A quantum dot of 21 unit cubes in three layers

Layer 1:
· · · · ·
· A B · ·
C D E F ·
· · · · ·

Layer 2:
· · · G H
· I J K ·
L M N O ·
P Q · · ·

Layer 3:
· · · · ·
· R S · ·
· T U · ·
· · · · ·

Layers are stacked along z, with x to the right and y up the page. Bound the lowest eigenvalue λ of the continuum −∇² in the union of A to U, with ψ = 0 on its surface. Then bound the probabilities of some well-occupied cubes.

Bounds, including those on probabilities, are rounded outwards (lower ones down, upper ones up). Gaps and the probabilities' ranges come from the printed bounds.

Enlarging the dot lowers λ, so the enclosing 5×4×3 box gives λ ≥ π²(1/25 + 1/16 + 1/9) ≥ 2.108. The ball of the same volume 21, with a radius just under 1.7115, lies lower too (Faber–Krahn), so λ ≥ π²/1.7115² ≥ 3.369. Along a wall-to-wall chord of length ℓ, the kinetic energy is at least π²/ℓ² per unit probability. Summed over the axis-parallel chords through a point, 1/ℓ² is 1/16 + 1/9 + 1/9 = 41/144 in M; 1/9 + 1/9 + 1/9 = 1/3 in I; 1/16 + 1/9 + 1/4 = 61/144 in D, E, N and O; 1/9 + 1/9 + 1/4 = 17/36 in J; 1/16 + 1/4 + 1/4 = 9/16 in L; 1/9 + 1/4 + 1/4 = 11/18 in A, B, R, S, T and U; and no less in C, F, G, H, K, P and Q. So λ ≥ 41π²/144 ≥ 2.810.

A plane section, which costs at least its own lowest level (certified separately), can replace two of the chords. Each cube then pays for its section and for the chord normal to it.

normal | sections and their lower bounds | a cheapest cube | λ ≥
x | ADIMQRT 3.26; BEJNSU 3.56; FGKO 9.35; CLP 9.58; H 19.73 | D: 3.26 + π²/16 | 3.87
y | CDEFLMNOTU 2.28; ABIJKRS 3.26; GH, PQ 12.33 | M: 2.28 + π²/9 | 3.37
z | GHIJKLMNOPQ 3.12; ABCDEF 4.48; RSTU 4.93 | I: 3.12 + π²/9 | 4.21

The inscribed 2×2×3 box ABDEIJMNRSTU gives λ ≤ 11π²/18 ≤ 6.032. A better trial state mixes the normalized ground states of four boxes, each extended by zero: u₁ on ABDEIJMNRSTU (2×2×3, level 6.032), u₂ on CDEFLMNO (4×1×2, level 12.96), u₃ on IJKMNO (3×2×1, level 13.44) and u₄ on LMPQ (2×2×1, level 14.81). Where they overlap, (∫uᵢuⱼ, ∫∇uᵢ·∇uⱼ) is (0.412, 1.73) for u₁u₂; (0.580, 2.71) for u₁u₃; (0.0725, −0.278) for u₁u₄; (0.321, 1.79) for u₂u₃; (0.216, 1.21) for u₂u₄; (0.0593, 0.233) for u₃u₄. These are rounded to the safe side, and ψ = 10u₁ + u₂ + u₃ + u₄ has ∫ψ² ≥ 125.4826 and ∫|∇ψ|² ≤ 734.116, so λ ≤ 5.851.

Hersch's method gives each shared face its own number p, and adds p∫ψ² over that face to the energy on one side and −p∫ψ² on the other, which changes nothing in total. Each cube then separates into intervals with these Robin coefficients at their ends (∞ at walls), and λ is at least the lowest cube's level. The table gives each interval's two coefficients and its ground state, with rounded constants and coordinates measured within the cube, and adds up the exact levels, each rounded down.

cube | x ends: ground state | y | z | level ≥
A | (∞, −0.2): sin(1.43x) | (−0.4, ∞): sin(1.26(1−y)) | (∞, −0.5): sin(1.17z) | 2.05 + 1.59 + 1.35 = 4.99
B | (0.2, ∞): sin(1.69(1−x)) | (−0.4, ∞): sin(1.26(1−y)) | (∞, −0.8): sin(0.759z) | 2.85 + 1.59 + 0.57 = 5.01
C | (∞, −2): sinh(1.92x) | (∞, ∞): sin(πy) | (∞, −1.3): sinh(0.978z) | −3.67 + 9.86 − 0.96 = 5.23
D | (2, 0.1): sin(1.14x + 0.52) | (∞, 0.4): sin(1.79y) | (∞, −0.8): sin(0.759z) | 1.29 + 3.20 + 0.57 = 5.06
E | (−0.1, 1.9): sin(0.990(1−x) + 0.48) | (∞, 0.4): sin(1.79y) | (∞, −0.7): sin(0.921z) | 0.97 + 3.20 + 0.84 = 5.01
F | (−1.9, ∞): sinh(1.80(1−x)) | (∞, ∞): sin(πy) | (∞, −1.4): sinh(1.14z) | −3.24 + 9.86 − 1.31 = 5.31
G | (∞, 3.8): sin(2.55x) | (−3.3, ∞): sinh(3.29(1−y)) | (∞, ∞): sin(πz) | 6.50 − 10.83 + 9.86 = 5.53
H | (−3.8, ∞): sinh(3.80(1−x)) | (∞, ∞): sin(πy) | (∞, ∞): sin(πz) | −14.42 + 9.86 + 9.86 = 5.30
I | (∞, 0): sin(πx/2) | (−0.4, ∞): sin(1.26(1−y)) | (0.5, 0.6): cos(1.00z − 0.46) | 2.46 + 1.59 + 1.00 = 5.05
J | (0, 2.3): cos(1.12x) | (−0.1, ∞): sin(1.50(1−y)) | (0.8, 1): cos(1.25z − 0.57) | 1.25 + 2.26 + 1.55 = 5.06
K | (−2.3, ∞): sinh(2.25(1−x)) | (−0.6, 3.3): sin(0.612(1−y) + 0.18) | (∞, ∞): sin(πz) | −5.06 + 0.37 + 9.86 = 5.17
L | (∞, −2.2): sinh(2.14x) | (2, ∞): sin(2.29(1−y)) | (1.3, ∞): sin(2.12(1−z)) | −4.58 + 5.23 + 4.49 = 5.14
M | (2.2, 0.1): sin(1.17x + 0.49) | (3, 0.4): sin(1.41y + 0.44) | (0.8, 1.2): cos(1.30z − 0.55) | 1.36 + 1.98 + 1.68 = 5.02
N | (−0.1, 1.8): sin(0.973(1−x) + 0.50) | (∞, 0.1): sin(1.63y) | (0.7, 0.9): cos(1.18z − 0.53) | 0.94 + 2.66 + 1.40 = 5.00
O | (−1.8, ∞): sinh(1.68(1−x)) | (∞, 0.6): sin(1.88y) | (1.4, ∞): sin(2.15(1−z)) | −2.82 + 3.53 + 4.61 = 5.32
P | (∞, −1.3): sinh(0.978x) | (∞, −2): sinh(1.92y) | (∞, ∞): sin(πz) | −0.96 − 3.67 + 9.86 = 5.23
Q | (1.3, ∞): sin(2.12(1−x)) | (∞, −3): sinh(2.98y) | (∞, ∞): sin(πz) | 4.49 − 8.91 + 9.86 = 5.44
R | (∞, −0.1): sin(1.50x) | (−0.3, ∞): sin(1.35(1−y)) | (−0.6, ∞): sin(1.05(1−z)) | 2.26 + 1.82 + 1.10 = 5.18
S | (0.1, ∞): sin(1.63(1−x)) | (0, ∞): cos(πy/2) | (−1, ∞): (1−z) | 2.66 + 2.46 = 5.12
T | (∞, 0.1): sin(1.63x) | (∞, 0.3): sin(1.74y) | (−1.2, ∞): sinh(0.790(1−z)) | 2.66 + 3.03 − 0.63 = 5.06
U | (−0.1, ∞): sin(1.50(1−x)) | (∞, 0): sin(πy/2) | (−0.9, ∞): sin(0.542(1−z)) | 2.26 + 2.46 + 0.29 = 5.01

Hence λ ≥ 4.99, set by A, which beats the planes' 4.21. Subdividing tightens this. Each row below uses the optimal p on its grid for the lower bound, and Rayleigh–Ritz with piecewise triquadratic functions for the upper one. Graded parts grow as 1:3:5 from both ends.

parts per side | numbers p | functions | lower | upper | gap/upper | time
1 | 33 | 71 | 5.06 | 5.51 | 8.2% | 9 ms
2 equal | 384 | 911 | 5.18 | 5.44 | 4.8% | 50 ms
4 equal | 3552 | 8927 | 5.29 | 5.41 | 2.2% | 0.8 s
4 graded | 3552 | 8927 | 5.322 | 5.402 | 1.5% | 0.9 s
6 graded | 12528 | 32111 | 5.356 | 5.397 | 0.76% | 11 s

Add a potential ±v where the ground state has probability P. As a trial state it gives λ(±v) ≤ λ ± vP, so with λ ≤ 5.397, Hersch's lower bounds on λ(+v) and λ(−v) confine P.

place | v | λ(+v) ≥ | λ(−v) ≥ | proved range of P | best trial state
N | 2 | 5.633 | 4.924 | 11.8% to 23.7% | 17.6%
M | 2 | 5.624 | 4.910 | 11.3% to 24.4% | 17.2%
J | 2 | 5.593 | 4.969 | 9.8% to 21.4% | 15.5%